Rydberg blockade on a 28-site patch of the honeycomb lattice, at detuning Δ = 4

28 atoms sit on a triangular grid of spacing 1 (dots are empty):
 1   2   .   3   .   .
   .   4   5   .   6   7
 .   8   .   9  10   .
   .  11  12   .  13   .
 .   .   .  14  15   .
   .  16  17   .  18   .
 .  19   .  20  21   .
   .  22  23   .  24  25
26  27   .  28   .   .
A radius of 2.3 blockades 104 pairs. No such pair may be doubly excited. In units of half the Rabi frequency, H = −Σ σˣᵢ − Δk on the allowed configurations, where k counts excited atoms and Δ = 4. Bound the lowest energy E₀.

Bounds, including those on Hψ/ψ, ⟨k⟩ and the cliques' levels, are rounded outwards (lower ones down, upper ones up). Widths come from the printed bounds.

Keeping the blockade only inside the cliques {1,2,4,8}, {3,5,6,9,10}, {7}, {11,12,14,16,17}, {13,15,18}, {19,22,26,27}, {20,21,23,24,28}, {25} enlarges the space, which can only lower the energy. Each clique is then a superatom whose drive grows as √size, with lowest level −(4 + √(16 + 4×5))/2 = −5, −(4 + √(16 + 4×4))/2 > −4.829, −(4 + √(16 + 4×3))/2 > −4.646 and −(4 + √(16 + 4×1))/2 > −4.237, so E₀ ≥ −3×5 − 2×4.829 − 4.646 − 2×4.237 = −37.778.

Off-diagonal elements are ≤ 0, so E₀ ≥ min Hψ/ψ for any ψ > 0 (Barta). The N(k) configurations with k excitations leave at most F(k) atoms free to be excited. Take ψ = 1.35ᵏ. Then Hψ/ψ (last column) is lowest for an excited set that leaves the most free:
k | N | such a set | its free atoms | F | −k/1.35 − 4k − 1.35F ≥
0 | 1 | {} | {1…28} | 28 | −37.8
1 | 28 | {1} | {3,5,6,7,9…28} | 24 | −37.15
2 | 274 | {1,7} | {3,5,9,11,12,14…28} | 20 | −36.49
3 | 1182 | {1,3,7} | {11,12,14…28} | 17 | −37.18
4 | 2374 | {1,3,7,25} | {11,12,14,15,16,17,19,20,22,23,26,27,28} | 13 | −36.52
5 | 2146 | {1,3,7,25,26} | {11,12,14,15,16,17,20,23,28} | 9 | −35.86
6 | 811 | {1,3,7,11,15,25} | {19,22,23,26,27,28} | 6 | −36.55
7 | 122 | {1,3,7,11,15,25,26} | {23,28} | 2 | −35.89
8 | 6 | {1,3,7,11,15,19,25,28} | {} | 0 | −37.93
So this ψ gives E₀ ≥ −37.93. From above, ψ = 9.5ᵏ weights the rows by N×90.25ᵏ, mostly k = 6 (1.3%), k = 7 (18.1%) and k = 8 (80.5%). The unrounded weights give ⟨k⟩ ≥ 7.790, so E₀ ≤ −(4 + 2/9.5)⟨k⟩ ≤ −32.80.

Now let ψ be any function of k. Barta gives E₀ ≥ −36.56 if every ratio r(k) = ψ(k+1)/ψ(k) has F(k)r(k) ≤ 36.56 − 4k − k/r(k−1). Rounding each down:
  r(0) = 36.56/28 → 1.305
  r(1) = (36.56 − 4 − 1/1.305)/24 → 1.324
  r(2) = (36.56 − 8 − 2/1.324)/20 → 1.352
  r(3) = (36.56 − 12 − 3/1.352)/17 → 1.314
  r(4) = (36.56 − 16 − 4/1.314)/13 → 1.347
  r(5) = (36.56 − 20 − 5/1.347)/9 → 1.427
  r(6) = (36.56 − 24 − 6/1.427)/6 → 1.392
  r(7) = (36.56 − 28 − 7/1.392)/2 → 1.765
and finally 36.56 − 32 − 8/1.765 ≈ 0.027 ≥ 0. This is a tridiagonal eigenproblem with squared off-diagonals (k+1)F(k) = 28, 48, 60, 68, 65, 54, 42, 16. Rayleigh's upper bound replaces F(k) by its mean (k+1)N(k+1)/N(k), giving 28, 2²×274/28 ≈ 39.1, 3²×1182/274 ≈ 38.8, 4²×2374/1182 ≈ 32.1, 5²×2146/2374 ≈ 22.6, 6²×811/2146 ≈ 13.6, 7²×122/811 ≈ 7.37, 8²×6/122 ≈ 3.15.

Or each excited atom brings its own factor:
atoms | neighbours | factor | true occupation ≈
1, 26 | 1: {2,4,8} | 2.52 | 0.85
7, 25 | 7: {6,10,13} | 3.29 | 0.95
2, 27 | 2: {1,3,4,5,8} | 0.56 | 0.0002
3, 28 | 3: {2,4,5,6,9,10} | 2.52 | 0.85
6, 24 | 6: {3,5,7,9,10,13} | 0.37 | 0.0002
8, 19 | 8: {1,2,4,5,9,11,12} | 1.41 | 0.08
4, 22 | 4: {1,2,3,5,8,9,11,12} | 0.37 | 0.0002
11, 16 | 11: {4,5,8,9,12,14,16,17} | 2.05 | 0.46
13, 18 | 13: {6,7,9,10,12,14,15,18} | 0.46 | 0.0002
5, 23 | 5: {2,3,4,6,8…12} | 1.41 | 0.08
10, 21 | 10: {3,5,6,7,9,12,13,14,15} | 0.19 | <0.0001
15 | 15: {9,10,12,13,14,17,18,20,21} | 2.84 | 0.94
9, 20 | 9: {3,4,5,6,8,10…15} | 0.56 | 0.0001
12, 17 | 12: {4,5,8,9,10,11,13…17} | 0.42 | 0.0002
14 | 14: {9…13,15,16,17,18,20,21} | 0.22 | 0.0003
Of the 6944 configurations, none is worse than the first of these three:
  {2,10,11,21,22} excited, none free: −20 − 1/0.56 − 2/0.19 − 1/2.05 − 1/0.37 ≥ −35.503
  {1,3,7,12,21,22} excited, none free: −24 − 2/2.52 − 1/3.29 − 1/0.42 − 1/0.19 − 1/0.37 ≥ −35.445
  {1,3,11,13,21,22} excited, none free: −24 − 2/2.52 − 1/2.05 − 1/0.46 − 1/0.19 − 1/0.37 ≥ −35.422
So E₀ ≥ −35.503, against −37.93 with one factor.

Barta's and Rayleigh's bounds, each optimized separately, with parameters counted after symmetry and widths relative to the 2.3428 that driving provably gains below −32:
  ψ(k), from the two tridiagonal eigenvalues (8 parameters): [−36.5502, −32.8175], 159%
  a factor per excited atom (15 parameters, 0.1 s): [−35.3447, −34.2799], 45%
  × a function of k (22 parameters): [−34.8897, −34.2805], 26%
  × a factor per free atom (35 parameters, 1 s): [−34.4059, −34.3364], 3.0%
  × pair factors at distance 2 in the blockade graph (90 parameters, 10 s): [−34.3916, −34.3369], 2.3%
  eigenvector (all 6944 configurations): [−34.3429, −34.3428]

Eigenvectors also give E₀ ≥ −32.4808 at Δ = 3.75 and −36.219 at 4.25. By concavity in Δ, the ground state's ⟨k⟩ lies between 4(34.3428 − 32.4808) = 7.448 and 4(36.219 − 34.3428) = 7.5048. So a measurement finds one of the 6 maximum independent sets with probability ≥ ⟨k⟩ − 7 ≥ 0.448 (numerically 0.58).